Lehmann's bounds on three ¹A′ levels of HeH₃³⁺ (pair of crossed bonds 3R/2 apart, R = 1.5 bohr)

Two electrons move in the continuum around fixed nuclei: the bonds He–H(1) and H(2)–H(3) have length R and are perpendicular to each other and to the line between their midpoints, which are 3R/2 apart, where R = 1.5. In atomic units Ĥ = h₁ + h₂ + 1/r₁₂, with h = −∇²/2 − 2/r_He − 1/r_H(1) − 1/r_H(2) − 1/r_H(3). Energies omit the nuclear repulsion, 1/1.5 + 2/1.5 + 2·1/2.4875 + 2·2/2.4875 ≈ 4.412. The point group is Cs, with He at (−0.96, 0.50, 0), H(1) at (−0.80, −0.99, 0), H(2) at (1.36, 0, 0.75) and H(3) at (1.36, 0, −0.75). In the sector ¹A′ (totally symmetric), the levels are E₀ ≤ E₁ ≤ …, with each multiplet counted once. Enclose the lowest few together.

Energy bounds are rounded outwards (lower ones and ρ down, upper ones up), and certified gaps are rounded up. Heights above E₀ and their percentages come from the printed bounds.

The states of h below −0.58 are counted by the eigenvalues above 1 of its Birman–Schwinger kernel. Expanding that in 2024 Sturmians, with a bound on the rest, shows that eigenvalue number 30 is at most 0.968, so there are only 29: 19×a′ + 10×a″. Gaussian orbitals |i⟩ approximate those, and 4×a′ + 2×a″ more allow for correlation. Bounds on their residuals prove h ≥ Σ eᵢ|i⟩⟨i| − 0.58(1 − P), where P projects on all 35. These are the main ones used below, with their radius about the centre of charge, their mean inverse distance from each kind of centre (which shows where they sit) and their e:

orbital | √⟨r²⟩ | ⟨1/r_He⟩ | ⟨1/r_H(1)⟩ | ⟨1/r_H(2)⟩ | e
1a′ | 1.28 | 1.91 | 0.75 | 0.43 | −3.528
2a′ | 1.64 | 0.62 | 0.51 | 0.94 | −2.502
3a′ | 1.74 | 0.71 | 1.16 | 0.47 | −2.138
4a′ | 2.3 | 0.62 | 0.50 | 0.52 | −1.529
5a′ | 2.6 | 0.59 | 0.42 | 0.41 | −1.450
6a′ | 2.6 | 0.44 | 0.49 | 0.46 | −1.328

Without repulsion a configuration has its bare energy, the sum of its e. A state with an electron outside P is only known to lie above −3.528 − 0.58 = −4.108, a ceiling on every bound from these orbitals. Bazley's projection restores part of the repulsion: by Cauchy–Schwarz, 1/r₁₂ is at least the operator that is (Q r₁₂ Q)⁻¹ on a set Q of configurations and 0 elsewhere, so that replacement lowers every level.

Alone in Q, a configuration is lifted by 1/⟨r₁₂⟩, which is less than its true ⟨1/r₁₂⟩, while the others stay at their bare energies. The lowest few are:

sector | configuration | bare | ⟨r₁₂⟩ | bare + 1/⟨r₁₂⟩ | ⟨1/r₁₂⟩
¹A′ | (1a′)² | −3.528 − 3.528 = −7.056 | 1.146 | −6.18 | 1.19
¹A′ | 1a′ 2a′ | −3.528 − 2.502 = −6.030 | 2.156 | −5.57 | 0.626
¹A′ | 1a′ 3a′ | −3.528 − 2.138 = −5.666 | 1.754 | −5.10 | 0.763
¹A′ | 1a′ 4a′ | −3.528 − 1.529 = −5.057 | 2.208 | −4.60 | 0.650
¹A′ | (2a′)² | −2.502 − 2.502 = −5.004 | 1.809 | −4.45 | 0.739
¹A′ | 1a′ 5a′ | −3.528 − 1.450 = −4.978 | 2.490 | −4.58 | 0.547
¹A′ | 1a′ 6a′ | −3.528 − 1.328 = −4.856 | 2.801 | −4.50 | 0.459

That projection supplies a ρ ≤ Eₙ. Take the lowest n Ritz functions ψ of K correlated Gaussians, with upper bounds λ and residuals r = (Ĥ − λ)ψ. If their matrix of (Ĥ − x)(Ĥ − ρ) has k negative eigenvalues, then at least k levels lie between x and ρ, so Eₙ₋ₖ > x. That is Lehmann's bound. Even with half its kinetic energy, h is certified to stay above −6.1. So with T the electrons' kinetic energy and any s > 0, Ĥ + c ≥ (T + s)/2 for c = 12.2 + s/2. Dividing the product by Ĥ + c gives a weighted bound, in which (ρ + c)μ takes the place of ‖r‖² when x is near λ, for a certified μ ≥ 2⟨r|(T + s)⁻¹|r⟩. For comparison, "one by one" estimates the gap from applying that to single functions from the top down, each taking as its ρ the better of the result for the level above and Bazley's bound on it.

¹A′ has 23·24/2 (a′⊗a′) + 12·13/2 (a″⊗a″) = 354 configurations. With Q made from the lowest orbitals:

orbitals | size of Q | E₀ ≥ | E₁ ≥ | E₂ ≥ | E₃ ≥
1 | 1 | −6.184 | −6.030 | −5.666 | −5.057
2 | 3 | −6.174 | −5.666 | −5.525 | −5.057
3 | 6 | −6.166 | −5.527 | −5.057 | −5.057
4 | 7 | −6.164 | −5.527 | −5.057 | −5.057
6 | 16 | −6.146 | −5.509 | −5.055 | −4.856
9 | 31 | −6.141 | −5.504 | −5.046 | −4.669
13 | 55 | −6.137 | −5.500 | −5.034 | −4.569
29 | 245 | −6.129 | −5.494 | −5.027 | −4.552
32 | 297 | −6.118 | −5.488 | −5.022 | −4.538
35 | 354 | −6.089 | −5.477 | −5.010 | −4.535

Take n = 3, ρ = −4.535, s = 2 and c = 13.2. In brackets is each Ritz value's gap to its weighted lower bound, with both rounded outwards:

K | λ₀ | λ₁ | λ₂ | seconds
6 | −5.920 (2.935) | −5.296 (2.086) | −4.796 (2.208) | 0.5
12 | −5.992 (0.681) | −5.395 (1.013) | −4.899 (1.271) | 0.8
24 | −6.017 (0.134) | −5.424 (0.364) | −4.935 (0.742) | 2.1
48 | −6.025 (0.033) | −5.437 (0.093) | −4.953 (0.213) | 5.6
96 | −6.0277 (0.0062) | −5.441 (0.016) | −4.957 (0.047) | 18
192 | −6.0280 (0.0012) | −5.4416 (0.0026) | −4.9584 (0.0066) | 63

At K = 192, the certified gaps compare with the estimates from the matrix's diagonal alone:

level | ‖r‖²/(ρ − λ) | unweighted gap | μ(ρ + c)/(ρ − λ) | weighted gap | one by one
E₀ | 0.413/1.4930 ≈ 0.28 | 0.30 | 0.000179·8.665/1.4930 ≈ 0.0010 | 0.0012 | 0.0024
E₁ | 0.405/0.9066 ≈ 0.45 | 0.46 | 0.000262·8.665/0.9066 ≈ 0.0025 | 0.0026 | 0.0045
E₂ | 0.377/0.4234 ≈ 0.89 | 0.87 | 0.000317·8.665/0.4234 ≈ 0.0065 | 0.0066 | 0.0065

level | leading configurations (uncertified) | best enclosure | height above E₀
E₀ | (1a′)² 87%, 1a′ 2a′ 9% | [−6.0292, −6.0280] | —
E₁ | 1a′ 2a′ 80%, 1a′ 3a′ 7% | [−5.4442, −5.4416] | [0.5838, 0.5876] (±0.32%)
E₂ | 1a′ 3a′ 83% | [−4.9650, −4.9584] | [1.0630, 1.0708] (±0.37%)